# Ruling out fractional charges with products of consecutive integers: H₈⁻ on a triangular lattice with spacing 0.95 Å

H₈⁻, on the sites (0,4), (1,3), (2,2), (2,3), (3,2), (4,0), (4,1), (4,2) of a triangular lattice (axes at 60°) with spacing 0.95 Å. We keep all 9 electrons, in 8 atom-centred combinations of ROHF/STO-6G orbitals of the doublet. They are 1 = s(H1), 2 = s(H2), 3 = s(H3), 4 = s(H4), 5 = s(H5), 6 = s(H6), 7 = s(H7), 8 = s(H8). Only h_pp and the Coulomb integrals (pp|qq) are kept, with the mean field of the other repulsion integrals included in h.

H = Σ h_pq E_pq + ½ Σ (pq|rs) (E_pq E_rs − δ_qr E_ps), where E_pq = a†_p↑ a_q↑ + a†_p↓ a_q↓. It is defined by these rounded integrals, in units of 5 millihartree, with h_pq = h_qp and (pq|rs) = (qp|rs) = (rs|pq). Any others are zero.
h11 = −417, h22 = −536, h33 = −581, h44 = −572, h55 = −621, h66 = −447, h77 = −542, h88 = −502
(11|11) = 168, (11|22) = 96, (11|33) = 52, (11|44) = 61, (11|55) = 40, (11|66) = 27, (11|77) = 30, (11|88) = 31, (22|22) = 192, (22|33) = 97, (22|44) = 95, (22|55) = 62, (22|66) = 36, (22|77) = 41, (22|88) = 40, (33|33) = 185, (33|44) = 89, (33|55) = 98, (33|66) = 55, (33|77) = 61, (33|88) = 51, (44|44) = 183, (44|55) = 98, (44|66) = 40, (44|77) = 53, (44|88) = 61, (55|55) = 202, (55|66) = 61, (55|77) = 99, (55|88) = 96, (66|66) = 168, (66|77) = 95, (66|88) = 51, (77|77) = 191, (77|88) = 94, (88|88) = 174

Proved bounds with decimals are rounded down, and the gaps between bounds come from the printed numbers. Means, estimates and other approximate numbers below are rounded one at a time, so a list of them can miss its exact total in the last digit, and one that shows as zero may just be small. The bounds and gains that are used to compare choices come from unrounded coefficients, so a proof with rounded ones can differ from them. Choices that are combined are tuned again together, so their gains do not simply add.

With no hopping, H depends only on the occupations n_p, which are 0, 1 or 2 and add up to 9:
H = Σ h_pp n_p + ½ Σ (pp|pp) n_p (n_p − 1) + Σ_{p<q} (pp|qq) n_p n_q.
Its lowest value E belongs to the best way of assigning whole electrons to the atoms' orbitals. Finding that is hard in general, and a lower bound that is to stay tight as a real molecule's bonds are pulled apart has to solve a problem of this type. The aim is to prove which assignment is best without listing them all.

## Letting the occupations be any real numbers

Eliminate n8 with the total, and complete the square in each of the others. The weights are all positive, and the constant that is left gives E ≥ −2367.24. All the squares vanish when every orbital has the same potential, as in electronegativity equalization, which happens at
n ≈ (1.37, 0.88, 1.18, 1.14, 0.83, 1.37, 0.92, 1.31).

## A good assignment

Rounding these so as to keep their total gives the occupations 11111211, with the energy −2322. Now try moving one electron at a time.
From 11111211, the best moves change the energy by 2 for 6 → 1, 21 for 6 → 3, 22 for 6 → 4 and 10 for 6 → 8. None of them lowers it, so E ≤ −2322.

## Using that they are integers

Any sum q of occupations, with signs, is an integer, so (q − k)(q − k − 1) ≥ 0 for every integer k. Products of any two of the n_p and 2 − n_p are nonnegative too. We may subtract positive multiples of these from H, so long as its quadratic part stays positive, and complete the squares again. A product can help only if it is negative where the bound is now reached. And if the proof is to be exact, the product must be zero for the best assignment.

So in each round we use the unrounded occupations to evaluate (q − k)(q − k − 1) for every short sum q, with the k that makes it lowest, and every product of two of the n_p and 2 − n_p. Each table below has up to ten of the negative ones, picked to favour those that are short, strongly negative, and zero for our assignment. Rounding their tuned multiples can make the quadratic part negative, so we try five choices of safety margin and number of decimals, and keep the first whose bound rounds up to the highest integer.

## Round 1

With sums of up to four occupations, there are 968 products to choose from.

| product | its value there | gain, if it alone is added (computed) |
| --- | --- | --- |
| (n1 − 1)(n1 − 2) | −0.23 | 8.8 |
| (n3 − 1)(n3 − 2) | −0.15 | 1.8 |
| (n6 − 1)(n6 − 2) | −0.23 | 8.7 |
| (n8 − 1)(n8 − 2) | −0.22 | 5.9 |
| n5 (n5 − 1) | −0.14 | 1.5 |
| (n1 + n3 − 2)(n1 + n3 − 3) | −0.25 | 6.3 |
| (n1 + n4 − 2)(n1 + n4 − 3) | −0.25 | 8.2 |
| (n3 + n8 − 2)(n3 + n8 − 3) | −0.25 | 6.9 |
| (n4 + n6 − 2)(n4 + n6 − 3) | −0.25 | 7.3 |
| (n4 + n8 − 2)(n4 + n8 − 3) | −0.25 | 6.8 |

Each of these is zero for 11111211.

Tuning all the multiples together, and leaving out those that add little, subtract
46.9(n1 − 1)(n1 − 2) + 26.6(n3 − 1)(n3 − 2) + 54.3(n6 − 1)(n6 − 2) + 25.5(n8 − 1)(n8 − 2) + 11(n1 + n4 − 2)(n1 + n4 − 3) + 21.6(n4 + n8 − 2)(n4 + n8 − 3)
Completing the squares exactly then gives E ≥ −2330.55.

## Round 2

With the best multiples the quadratic part becomes flat in some directions, so the bound is now reached on a whole line or plane, and what matters is a product's mean over a distribution there. The distribution that the products so far can't rule out has means and variances of about
(1.27, 1.12, 1.01, 1.11, 1.04, 1.25, 1.15, 1.06) and (0.20, 0.06, 0.01, 0.02, 0.01, 0.19, 0.03, 0.06).

| product | its mean there | gain, if it alone is added (computed) |
| --- | --- | --- |
| (n4 − 1)(n4 − 2) | −0.07 | 0.2 |
| (n7 − 1)(n7 − 2) | −0.09 | 0.2 |
| (n1 + n2 − 2)(n1 + n2 − 3) | −0.19 | 2.5 |
| (n1 + n6 − 2)(n1 + n6 − 3) | −0.21 | 0.8 |
| (n2 + n7 − 2)(n2 + n7 − 3) | −0.19 | 0.6 |
| (n6 + n7 − 2)(n6 + n7 − 3) | −0.16 | 1.3 |
| (n1 + n4 + n6 − 3)(n1 + n4 + n6 − 4) | −0.23 | 0.8 |
| (n1 + n6 + n8 − 3)(n1 + n6 + n8 − 4) | −0.24 | 1.6 |
| (n1 + n6 − n5 − 1)(n1 + n6 − n5 − 2) | −0.24 | 1.3 |
| (n2 + n4 + n7 − 3)(n2 + n4 + n7 − 4) | −0.23 | 1.5 |

Each of these is zero for 11111211.

Tuning all the multiples together, and leaving out those that add little, subtract in all
21(n1 − 1)(n1 − 2) + 29(n3 − 1)(n3 − 2) + 42(n6 − 1)(n6 − 2) + 33(n8 − 1)(n8 − 2) + 18(n1 + n4 − 2)(n1 + n4 − 3) + 7(n4 + n8 − 2)(n4 + n8 − 3) + 18(n4 − 1)(n4 − 2) + 35(n1 + n2 − 2)(n1 + n2 − 3) + 22(n6 + n7 − 2)(n6 + n7 − 3) + 6(n1 + n6 − n5 − 1)(n1 + n6 − n5 − 2)
Completing the squares exactly then gives E ≥ −2322.84.

## Result

Every assignment has an integer energy, so the bound can be rounded up. That proves that E = −2322 exactly for this Hamiltonian, and that no assignment is better than 11111211. Letting the occupations be any real numbers made the first bound too low by about 226 millihartree.

# The same method for H₈²⁺ as a flat ring with equal angles and spacing 0.80 Å

H₈²⁺, as a flat ring with equal angles and spacing 0.80 Å. We keep all 6 electrons, in 8 atom-centred combinations of RHF/cc-pVDZ orbitals. They are 1 = s(H1), 2 = s(H2), 3 = s(H3), 4 = s(H4), 5 = s(H5), 6 = s(H6), 7 = s(H7), 8 = s(H8). Only h_pp and the Coulomb integrals (pp|qq) are kept, with the mean field of the other repulsion integrals included in h.

H = Σ h_pq E_pq + ½ Σ (pq|rs) (E_pq E_rs − δ_qr E_ps), where E_pq = a†_p↑ a_q↑ + a†_p↓ a_q↓. It is defined by these rounded integrals, in units of 10 millihartree, with h_pq = h_qp and (pq|rs) = (qp|rs) = (rs|pq). Any others are zero.
h11 = −271, h22 = −271, h33 = −271, h44 = −271, h55 = −271, h66 = −271, h77 = −271, h88 = −271
(11|11) = 95, (11|22) = 55, (11|33) = 33, (11|44) = 26, (11|55) = 24, (11|66) = 26, (11|77) = 33, (11|88) = 55, (22|22) = 95, (22|33) = 55, (22|44) = 33, (22|55) = 26, (22|66) = 24, (22|77) = 26, (22|88) = 33, (33|33) = 95, (33|44) = 55, (33|55) = 33, (33|66) = 26, (33|77) = 24, (33|88) = 26, (44|44) = 95, (44|55) = 55, (44|66) = 33, (44|77) = 26, (44|88) = 24, (55|55) = 95, (55|66) = 55, (55|77) = 33, (55|88) = 26, (66|66) = 95, (66|77) = 55, (66|88) = 33, (77|77) = 95, (77|88) = 55, (88|88) = 95

With no hopping, H depends only on the occupations n_p, which are 0, 1 or 2 and add up to 6:
H = Σ h_pp n_p + ½ Σ (pp|pp) n_p (n_p − 1) + Σ_{p<q} (pp|qq) n_p n_q.
Its lowest value E belongs to the best way of assigning whole electrons to the atoms' orbitals.

## Letting the occupations be any real numbers

Eliminate n8 with the total, and complete the square in each of the others. The weights are all positive, and the constant that is left gives E ≥ −1130.25. All the squares vanish when every orbital has the same potential, as in electronegativity equalization, which happens at
n ≈ (0.75, 0.75, 0.75, 0.75, 0.75, 0.75, 0.75, 0.75).

## A good assignment

Rounding these so as to keep their total gives the occupations 10111011, with the energy −1098. Now try moving one electron at a time.
From 10111011, the best moves change the energy by 2 for 1 → 2, 2 for 3 → 2, 2 for 5 → 6 and 2 for 7 → 6. None of them lowers it, so E ≤ −1098.

## Round 1

With sums of up to four occupations, there are 968 products to choose from.

| product | its value there | gain, if it alone is added (computed) |
| --- | --- | --- |
| n1 (n1 − 1) | −0.19 | 1.5 |
| n2 (n2 − 1) | −0.19 | 1.5 |
| n3 (n3 − 1) | −0.19 | 1.5 |
| n4 (n4 − 1) | −0.19 | 1.5 |
| n5 (n5 − 1) | −0.19 | 1.5 |
| n6 (n6 − 1) | −0.19 | 1.5 |
| n7 (n7 − 1) | −0.19 | 1.5 |
| n8 (n8 − 1) | −0.19 | 1.5 |
| (n1 + n2 − 1)(n1 + n2 − 2) | −0.25 | 5.7 |
| (n1 + n3 − 1)(n1 + n3 − 2) | −0.25 | 2.9 |

Each of these is zero for 10111011.

Tuning all the multiples together, and leaving out those that add little, subtract
11 n1 (n1 − 1) + 11 n2 (n2 − 1) + 11 n3 (n3 − 1) + 11 n4 (n4 − 1) + 12 n5 (n5 − 1) + 12 n6 (n6 − 1) + 11 n7 (n7 − 1) + 11 n8 (n8 − 1) + 11(n1 + n2 − 1)(n1 + n2 − 2)
Completing the squares exactly then gives E ≥ −1110.65.

## Round 2

With the best multiples the quadratic part becomes flat in some directions, so the bound is now reached on a whole line or plane, and what matters is a product's mean over a distribution there. The distribution that the products so far can't rule out has means and variances of about
(0.80, 0.80, 0.68, 0.78, 0.74, 0.74, 0.78, 0.68) and (0.16, 0.16, 0.22, 0.17, 0.19, 0.19, 0.17, 0.22).

| product | its mean there | gain, if it alone is added (computed) |
| --- | --- | --- |
| (n1 + n6 − 1)(n1 + n6 − 2) | −0.20 | 0.4 |
| (n1 + n8 − 1)(n1 + n8 − 2) | −0.24 | 2.5 |
| (n2 + n3 − 1)(n2 + n3 − 2) | −0.24 | 2.5 |
| (n2 + n5 − 1)(n2 + n5 − 2) | −0.20 | 0.4 |
| (n3 + n4 − 1)(n3 + n4 − 2) | −0.22 | 1.2 |
| (n4 + n5 − 1)(n4 + n5 − 2) | −0.24 | 1.9 |
| (n4 + n7 − 1)(n4 + n7 − 2) | −0.16 | 0.2 |
| (n5 + n6 − 1)(n5 + n6 − 2) | −0.23 | 1.5 |
| (n6 + n7 − 1)(n6 + n7 − 2) | −0.24 | 1.9 |
| (n7 + n8 − 1)(n7 + n8 − 2) | −0.22 | 1.2 |

Each of these is zero for 10111011.

Tuning all the multiples together, and leaving out those that add little, subtract in all
10 n1 (n1 − 1) + 10 n2 (n2 − 1) + 10 n3 (n3 − 1) + 10 n4 (n4 − 1) + 10 n5 (n5 − 1) + 10 n6 (n6 − 1) + 10 n7 (n7 − 1) + 10 n8 (n8 − 1) + 8(n1 + n2 − 1)(n1 + n2 − 2) + 8(n1 + n8 − 1)(n1 + n8 − 2) + 8(n2 + n3 − 1)(n2 + n3 − 2) + 8(n3 + n4 − 1)(n3 + n4 − 2) + 8(n4 + n5 − 1)(n4 + n5 − 2) + 8(n5 + n6 − 1)(n5 + n6 − 2) + 8(n6 + n7 − 1)(n6 + n7 − 2) + 8(n7 + n8 − 1)(n7 + n8 − 2)
Completing the squares exactly then gives E ≥ −1099.25.

## Round 3

With the best multiples the quadratic part becomes flat in some directions, so the bound is now reached on a whole line or plane, and what matters is a product's mean over a distribution there. The distribution that the products so far can't rule out has means and variances of about
(0.75, 0.75, 0.75, 0.75, 0.75, 0.75, 0.75, 0.75) and (0.19, 0.19, 0.19, 0.19, 0.19, 0.19, 0.19, 0.19).

| product | its mean there | gain, if it alone is added (computed) |
| --- | --- | --- |
| (n1 + n3 − 1)(n1 + n3 − 2) | −0.07 | 0.1 |
| (n1 + n7 − 1)(n1 + n7 − 2) | −0.07 | 0.1 |
| (n1 + n2 + n3 − n6 − 1)(n1 + n2 + n3 − n6 − 2) | −0.22 | 0.3 |
| (n1 + n2 + n8 − n5 − 1)(n1 + n2 + n8 − n5 − 2) | −0.22 | 0.3 |
| (n1 + n7 + n8 − n4 − 1)(n1 + n7 + n8 − n4 − 2) | −0.22 | 0.3 |
| (n1 − n4 − n5 − n6 + 2)(n1 − n4 − n5 − n6 + 1) | −0.22 | 0.3 |
| (n2 + n3 + n4 − n7 − 1)(n2 + n3 + n4 − n7 − 2) | −0.22 | 0.3 |
| (n2 − n5 − n6 − n7 + 2)(n2 − n5 − n6 − n7 + 1) | −0.22 | 0.3 |
| (n3 + n4 + n5 − n8 − 1)(n3 + n4 + n5 − n8 − 2) | −0.22 | 0.3 |
| (n3 − n6 − n7 − n8 + 2)(n3 − n6 − n7 − n8 + 1) | −0.22 | 0.3 |

Each of these is zero for 10111011.

Tuning all the multiples together, and leaving out those that add little, subtract in all
10.5 n1 (n1 − 1) + 10.1 n2 (n2 − 1) + 9.3 n3 (n3 − 1) + 9.1 n4 (n4 − 1) + 8.9 n5 (n5 − 1) + 9.3 n6 (n6 − 1) + 10 n7 (n7 − 1) + 10.3 n8 (n8 − 1) + 8.1(n1 + n2 − 1)(n1 + n2 − 2) + 7.4(n1 + n8 − 1)(n1 + n8 − 2) + 8.2(n2 + n3 − 1)(n2 + n3 − 2) + 8.6(n3 + n4 − 1)(n3 + n4 − 2) + 8.7(n4 + n5 − 1)(n4 + n5 − 2) + 8.7(n5 + n6 − 1)(n5 + n6 − 2) + 8.6(n6 + n7 − 1)(n6 + n7 − 2) + 7.7(n7 + n8 − 1)(n7 + n8 − 2) + 0.7(n1 + n2 + n3 − n6 − 1)(n1 + n2 + n3 − n6 − 2) + 1.1(n1 + n2 + n8 − n5 − 1)(n1 + n2 + n8 − n5 − 2) + 1.2(n1 + n7 + n8 − n4 − 1)(n1 + n7 + n8 − n4 − 2)
Completing the squares exactly then gives E ≥ −1098.51.

## Result

Every assignment has an integer energy, so the bound can be rounded up. That proves that E = −1098 exactly for this Hamiltonian, and that no assignment is better than 10111011. Letting the occupations be any real numbers made the first bound too low by about 323 millihartree.

# The same method for H₈²⁺ as a flat ring with equal angles and spacing 1.00 Å

H₈²⁺, as a flat ring with equal angles and spacing 1.00 Å. We keep all 6 electrons, in 8 atom-centred combinations of RHF/cc-pVDZ orbitals. They are 1 = s(H1), 2 = s(H2), 3 = s(H3), 4 = s(H4), 5 = s(H5), 6 = s(H6), 7 = s(H7), 8 = s(H8). Only h_pp and the Coulomb integrals (pp|qq) are kept, with the mean field of the other repulsion integrals included in h.

H = Σ h_pq E_pq + ½ Σ (pq|rs) (E_pq E_rs − δ_qr E_ps), where E_pq = a†_p↑ a_q↑ + a†_p↓ a_q↓. It is defined by these rounded integrals, in units of 10 millihartree, with h_pq = h_qp and (pq|rs) = (qp|rs) = (rs|pq). Any others are zero.
h11 = −245, h22 = −245, h33 = −245, h44 = −245, h55 = −245, h66 = −245, h77 = −245, h88 = −245
(11|11) = 86, (11|22) = 47, (11|33) = 27, (11|44) = 21, (11|55) = 19, (11|66) = 21, (11|77) = 27, (11|88) = 47, (22|22) = 86, (22|33) = 47, (22|44) = 27, (22|55) = 21, (22|66) = 19, (22|77) = 21, (22|88) = 27, (33|33) = 86, (33|44) = 47, (33|55) = 27, (33|66) = 21, (33|77) = 19, (33|88) = 21, (44|44) = 86, (44|55) = 47, (44|66) = 27, (44|77) = 21, (44|88) = 19, (55|55) = 86, (55|66) = 47, (55|77) = 27, (55|88) = 21, (66|66) = 86, (66|77) = 47, (66|88) = 27, (77|77) = 86, (77|88) = 47, (88|88) = 86

With no hopping, H depends only on the occupations n_p, which are 0, 1 or 2 and add up to 6:
H = Σ h_pp n_p + ½ Σ (pp|pp) n_p (n_p − 1) + Σ_{p<q} (pp|qq) n_p n_q.
Its lowest value E belongs to the best way of assigning whole electrons to the atoms' orbitals.

## Letting the occupations be any real numbers

Eliminate n8 with the total, and complete the square in each of the others. The weights are all positive, and the constant that is left gives E ≥ −1064.25. All the squares vanish when every orbital has the same potential, as in electronegativity equalization, which happens at
n ≈ (0.75, 0.75, 0.75, 0.75, 0.75, 0.75, 0.75, 0.75).

## A good assignment

Rounding these so as to keep their total gives the occupations 10111011, with the energy −1033. Now try moving one electron at a time.
From 10111011, the best moves change the energy by 2 for 1 → 2, 2 for 3 → 2, 2 for 5 → 6 and 2 for 7 → 6. None of them lowers it, so E ≤ −1033.

## Round 1

With sums of up to four occupations, there are 968 products to choose from.

| product | its value there | gain, if it alone is added (computed) |
| --- | --- | --- |
| n1 (n1 − 1) | −0.19 | 1.5 |
| n2 (n2 − 1) | −0.19 | 1.5 |
| n3 (n3 − 1) | −0.19 | 1.5 |
| n4 (n4 − 1) | −0.19 | 1.5 |
| n5 (n5 − 1) | −0.19 | 1.5 |
| n6 (n6 − 1) | −0.19 | 1.5 |
| n7 (n7 − 1) | −0.19 | 1.5 |
| n8 (n8 − 1) | −0.19 | 1.5 |
| (n1 + n2 − 1)(n1 + n2 − 2) | −0.25 | 5.5 |
| (n1 + n3 − 1)(n1 + n3 − 2) | −0.25 | 2.9 |

Each of these is zero for 10111011.

Tuning all the multiples together, and leaving out those that add little, subtract
11 n1 (n1 − 1) + 11 n2 (n2 − 1) + 11 n3 (n3 − 1) + 11.6 n4 (n4 − 1) + 12 n5 (n5 − 1) + 12 n6 (n6 − 1) + 11.6 n7 (n7 − 1) + 11 n8 (n8 − 1) + 10.8(n1 + n2 − 1)(n1 + n2 − 2)
Completing the squares exactly then gives E ≥ −1044.46.

## Round 2

With the best multiples the quadratic part becomes flat in some directions, so the bound is now reached on a whole line or plane, and what matters is a product's mean over a distribution there. The distribution that the products so far can't rule out has means and variances of about
(0.80, 0.80, 0.69, 0.78, 0.74, 0.74, 0.78, 0.69) and (0.16, 0.16, 0.22, 0.17, 0.19, 0.19, 0.17, 0.22).

| product | its mean there | gain, if it alone is added (computed) |
| --- | --- | --- |
| (n1 + n6 − 1)(n1 + n6 − 2) | −0.20 | 0.4 |
| (n1 + n8 − 1)(n1 + n8 − 2) | −0.24 | 2.5 |
| (n2 + n3 − 1)(n2 + n3 − 2) | −0.24 | 2.5 |
| (n2 + n5 − 1)(n2 + n5 − 2) | −0.20 | 0.4 |
| (n3 + n4 − 1)(n3 + n4 − 2) | −0.21 | 1.2 |
| (n4 + n5 − 1)(n4 + n5 − 2) | −0.24 | 1.9 |
| (n4 + n7 − 1)(n4 + n7 − 2) | −0.18 | 0.3 |
| (n5 + n6 − 1)(n5 + n6 − 2) | −0.23 | 1.5 |
| (n6 + n7 − 1)(n6 + n7 − 2) | −0.24 | 1.9 |
| (n7 + n8 − 1)(n7 + n8 − 2) | −0.21 | 1.2 |

Each of these is zero for 10111011.

Tuning all the multiples together, and leaving out those that add little, subtract in all
10.6 n1 (n1 − 1) + 10.6 n2 (n2 − 1) + 10.4 n3 (n3 − 1) + 10.5 n4 (n4 − 1) + 10.4 n5 (n5 − 1) + 10.6 n6 (n6 − 1) + 10.6 n7 (n7 − 1) + 10.5 n8 (n8 − 1) + 7.6(n1 + n2 − 1)(n1 + n2 − 2) + 7.1(n1 + n8 − 1)(n1 + n8 − 2) + 7.4(n2 + n3 − 1)(n2 + n3 − 2) + 7.2(n3 + n4 − 1)(n3 + n4 − 2) + 7.2(n4 + n5 − 1)(n4 + n5 − 2) + 7.4(n5 + n6 − 1)(n5 + n6 − 2) + 7.6(n6 + n7 − 1)(n6 + n7 − 2) + 7.1(n7 + n8 − 1)(n7 + n8 − 2)
Completing the squares exactly then gives E ≥ −1033.83.

## Result

Every assignment has an integer energy, so the bound can be rounded up. That proves that E = −1033 exactly for this Hamiltonian, and that no assignment is better than 10111011. Letting the occupations be any real numbers made the first bound too low by about 313 millihartree.

# The same method for H₈²⁺ as a flat ring with equal angles and spacing 1.80 Å

H₈²⁺, as a flat ring with equal angles and spacing 1.80 Å. We keep all 6 electrons, in 8 atom-centred combinations of RHF/cc-pVDZ orbitals. They are 1 = s(H1), 2 = s(H2), 3 = s(H3), 4 = s(H4), 5 = s(H5), 6 = s(H6), 7 = s(H7), 8 = s(H8). Only h_pp and the Coulomb integrals (pp|qq) are kept, with the mean field of the other repulsion integrals included in h.

H = Σ h_pq E_pq + ½ Σ (pq|rs) (E_pq E_rs − δ_qr E_ps), where E_pq = a†_p↑ a_q↑ + a†_p↓ a_q↓. It is defined by these rounded integrals, in units of 10 millihartree, with h_pq = h_qp and (pq|rs) = (qp|rs) = (rs|pq). Any others are zero.
h11 = −175, h22 = −175, h33 = −175, h44 = −175, h55 = −175, h66 = −175, h77 = −175, h88 = −175
(11|11) = 69, (11|22) = 29, (11|33) = 16, (11|44) = 12, (11|55) = 11, (11|66) = 12, (11|77) = 16, (11|88) = 29, (22|22) = 69, (22|33) = 29, (22|44) = 16, (22|55) = 12, (22|66) = 11, (22|77) = 12, (22|88) = 16, (33|33) = 69, (33|44) = 29, (33|55) = 16, (33|66) = 12, (33|77) = 11, (33|88) = 12, (44|44) = 69, (44|55) = 29, (44|66) = 16, (44|77) = 12, (44|88) = 11, (55|55) = 69, (55|66) = 29, (55|77) = 16, (55|88) = 12, (66|66) = 69, (66|77) = 29, (66|88) = 16, (77|77) = 69, (77|88) = 29, (88|88) = 69

With no hopping, H depends only on the occupations n_p, which are 0, 1 or 2 and add up to 6:
H = Σ h_pp n_p + ½ Σ (pp|pp) n_p (n_p − 1) + Σ_{p<q} (pp|qq) n_p n_q.
Its lowest value E belongs to the best way of assigning whole electrons to the atoms' orbitals.

## Letting the occupations be any real numbers

Eliminate n8 with the total, and complete the square in each of the others. The weights are all positive, and the constant that is left gives E ≥ −820.50. All the squares vanish when every orbital has the same potential, as in electronegativity equalization, which happens at
n ≈ (0.75, 0.75, 0.75, 0.75, 0.75, 0.75, 0.75, 0.75).

## A good assignment

Rounding these so as to keep their total gives the occupations 01111101, with the energy −784. Now try moving one electron at a time.
From 01111101, the best moves change the energy by −4 for 2 → 1, −5 for 3 → 1, −4 for 4 → 1 and −5 for 5 → 7. Take 3 → 1.
From 11011101, the best moves change the energy by 1 for 2 → 3, 1 for 4 → 3, 1 for 6 → 7 and 1 for 8 → 7. None of them lowers it, so E ≤ −789.

## Round 1

With sums of up to four occupations, there are 968 products to choose from.

| product | its value there | gain, if it alone is added (computed) |
| --- | --- | --- |
| n1 (n1 − 1) | −0.19 | 1.6 |
| n2 (n2 − 1) | −0.19 | 1.6 |
| n3 (n3 − 1) | −0.19 | 1.6 |
| n4 (n4 − 1) | −0.19 | 1.6 |
| n5 (n5 − 1) | −0.19 | 1.6 |
| n6 (n6 − 1) | −0.19 | 1.6 |
| n7 (n7 − 1) | −0.19 | 1.6 |
| n8 (n8 − 1) | −0.19 | 1.6 |
| (n1 + n2 − 1)(n1 + n2 − 2) | −0.25 | 5.0 |
| (n1 + n3 − 1)(n1 + n3 − 2) | −0.25 | 3.3 |

Each of these is zero for 11011101.

Tuning all the multiples together, and leaving out those that add little, subtract
14.8 n1 (n1 − 1) + 14.7 n2 (n2 − 1) + 14.7 n3 (n3 − 1) + 14.9 n4 (n4 − 1) + 15.4 n5 (n5 − 1) + 15.3 n6 (n6 − 1) + 14.9 n7 (n7 − 1) + 14.7 n8 (n8 − 1) + 6.5(n1 + n2 − 1)(n1 + n2 − 2)
Completing the squares exactly then gives E ≥ −796.50.

## Round 2

With the best multiples the quadratic part becomes flat in some directions, so the bound is now reached on a whole line or plane, and what matters is a product's mean over a distribution there. The distribution that the products so far can't rule out has means and variances of about
(0.80, 0.80, 0.68, 0.78, 0.74, 0.74, 0.78, 0.68) and (0.16, 0.16, 0.22, 0.17, 0.19, 0.19, 0.17, 0.22).

| product | its mean there | gain, if it alone is added (computed) |
| --- | --- | --- |
| (n1 + n6 − 1)(n1 + n6 − 2) | −0.21 | 0.2 |
| (n1 + n8 − 1)(n1 + n8 − 2) | −0.24 | 1.4 |
| (n2 + n3 − 1)(n2 + n3 − 2) | −0.24 | 1.4 |
| (n2 + n5 − 1)(n2 + n5 − 2) | −0.21 | 0.2 |
| (n3 + n4 − 1)(n3 + n4 − 2) | −0.22 | 0.7 |
| (n4 + n5 − 1)(n4 + n5 − 2) | −0.24 | 1.1 |
| (n4 + n7 − 1)(n4 + n7 − 2) | −0.15 | 0.1 |
| (n5 + n6 − 1)(n5 + n6 − 2) | −0.23 | 0.9 |
| (n6 + n7 − 1)(n6 + n7 − 2) | −0.24 | 1.1 |
| (n7 + n8 − 1)(n7 + n8 − 2) | −0.22 | 0.7 |

Each of these is zero for 11011101.

Tuning all the multiples together, and leaving out those that add little, subtract in all
14 n1 (n1 − 1) + 14 n2 (n2 − 1) + 14 n3 (n3 − 1) + 14 n4 (n4 − 1) + 14 n5 (n5 − 1) + 14 n6 (n6 − 1) + 14 n7 (n7 − 1) + 14 n8 (n8 − 1) + 5(n1 + n2 − 1)(n1 + n2 − 2) + 4.9(n1 + n8 − 1)(n1 + n8 − 2) + 5(n2 + n3 − 1)(n2 + n3 − 2) + 4.9(n3 + n4 − 1)(n3 + n4 − 2) + 4.9(n4 + n5 − 1)(n4 + n5 − 2) + 5(n5 + n6 − 1)(n5 + n6 − 2) + 5(n6 + n7 − 1)(n6 + n7 − 2) + 4.9(n7 + n8 − 1)(n7 + n8 − 2)
Completing the squares exactly then gives E ≥ −789.60.

## Result

Every assignment has an integer energy, so the bound can be rounded up. That proves that E = −789 exactly for this Hamiltonian, and that no assignment is better than 11011101. Letting the occupations be any real numbers made the first bound too low by about 315 millihartree.